Stability against breakup of charges (+3, −2, −2, +3) of masses (10, 1.5, 1.5, 1) in a plane

Four point charges move in a continuous plane, with H = Σ pᵢ²/2mᵢ + Σᵢ<ⱼ qᵢqⱼ/rᵢⱼ and ħ = 1. Particles 1 to 4 have charges +3, −2, −2, +3 and masses 10, 1.5, 1.5, 1. E is the bottom of the spectrum, at zero total momentum, with identical particles symmetric in space. Labels such as 12 name groups of particles. Is there a bound state, and by how much?

All bounds are rounded outwards (lower ones down, upper ones up), with T and the required −V rounded up. Percentages come from the printed numbers and, except the first trial function's, are rounded down.

By the HVZ theorem the continuum starts at the lowest breakup into two fragments. A trial energy proves binding only against lower bounds on those. A fragment with no attraction counts as 0, and a pair with attraction −g/r and ν = 1/mᵢ + 1/mⱼ has −2g²/ν. Triples are bounded below by a verified local energy (Barta) or by their pairs. Upper bounds come from Gaussians or from their own breakups. Rounded outwards:
12, 13: g = 6, ν = 23/30, energy [−93.914, −93.913]
24, 34: g = 6, ν = 5/3, energy −43.2
123: [−126.648, −126.133], at least 34% below its pair 12
124, 134: [−94.083, −93.913], not shown to be below its pair 12
234: [−59.689, −59.329], at least 37% below its pair 24

The breakups, up to symmetry, are:
fragments | their charges | energy
12 + 34 | +1, +1 | [−137.114, −137.113]
123 + 4 | −1, +3 | [−126.648, −126.133]
124 + 3 | +4, −2 | [−94.083, −93.913]
234 + 1 | −1, +3 | [−59.689, −59.329]
14 + 23 | +6, −4 | 0
The lowest is 12 + 34.

A first trial function is exp(−Σ aᵢⱼrᵢⱼ²), with a₁₂ = a₁₃ = 56, a₂₄ = a₃₄ = 3.1 and the rest zero. Its kinetic energy is Σaν ≈ (2 × 56 × 23/30 + 2 × 3.1 × 5/3) ≈ 96.2. Each ⟨1/r⟩ is √(2π/Ω), where Ω is the pair's resistance in a network of conductances aᵢⱼ: Ω₁₂ = Ω₁₃ = 0.01739, Ω₁₄ = 0.1702, Ω₂₃ = 0.03384, Ω₂₄ = Ω₃₄ = 0.1698. The potential energy is −12 × 19.01 + 9 × 6.076 + 4 × 13.63 − 12 × 6.083 ≈ −191.9. The total, about −95.7, is 30% short of −137.114.

Sums of such Gaussians, symmetrized and with every aᵢⱼ locally optimized as a random search adds terms, under a growing cap on their widths, give in ball arithmetic the upper bounds U. Margins are relative, and rounded down.
Gaussians | U | margin below −137.114 | seconds
1 | −112.5 | −18.0% | 0.02
3 | −134.0 | −2.28% | 0.07
8 | −144.4 | 5.31% | 0.2
20 | −147.822 | 7.80% | 0.8
60 | −148.476 | 8.28% | 2.1
200 | −148.537 | 8.33% | 10

U first passes −137.114 with eight Gaussians. The system is bound, by at least 11.4. A separate splitting of H into triples gives E ≥ −168.13, so the binding energy is at most 31.1.

In the last trial state (⟨1/r⟩ is rounded so as to raise the energy, and ⟨r⟩ is uncertified):
pairs | qᵢqⱼ | ⟨1/r⟩ | ⟨r⟩ | ⟨r⟩ of the pair alone
12, 13 | −6 | 23.904 | 0.0950 | 0.0639
14 | +9 | 7.2536 | 0.205 | –
23 | +4 | 11.658 | 0.144 | –
24, 34 | −6 | 10.178 | 0.190 | 0.139
Its potential energy is thus V ≤ −297.06, and its kinetic energy is found to be T ≤ 153.78/m₁ + 83.676/m₂ + 83.676/m₃ + 21.594/m₄. For other masses the same state, best dilated, gives E ≤ −V²/(4T). That proves binding if it's below each breakup whose fragments don't have opposite charges, since a 1/r tail binds any that do. For example:
change | T | E ≤ | those breakups ≥ | verdict
m₁ × 0.8 | 152.39 | −144.76 | −134.15 (12 + 34) | bound
m₁ × 1.25 | 145.47 | −151.65 | −139.63 (12 + 34) | bound
m₂ × 0.8 | 162.49 | −135.76 | −133.19 (13 + 24) | bound
m₂ × 1.25 | 137.39 | −160.57 | −156.89 (12 + 34) | bound
m₄ × 0.8 | 153.94 | −143.31 | −131.48 (12 + 34) | bound
m₄ × 1.25 | 144.23 | −152.95 | −143.01 (12 + 34) | bound
m₂ and m₃ × 0.8 | 176.44 | −125.03 | −116.42 (12 + 34) | bound
m₂ and m₃ × 1.25 | 126.23 | −174.76 | −160.65 (12 + 34) | bound
At the original masses it's enough that −V ≥ 285.43 > √(4 × 148.54 × 137.114). The repulsions add up to at most 112.0 and can only raise thresholds, so they could all be 10% stronger.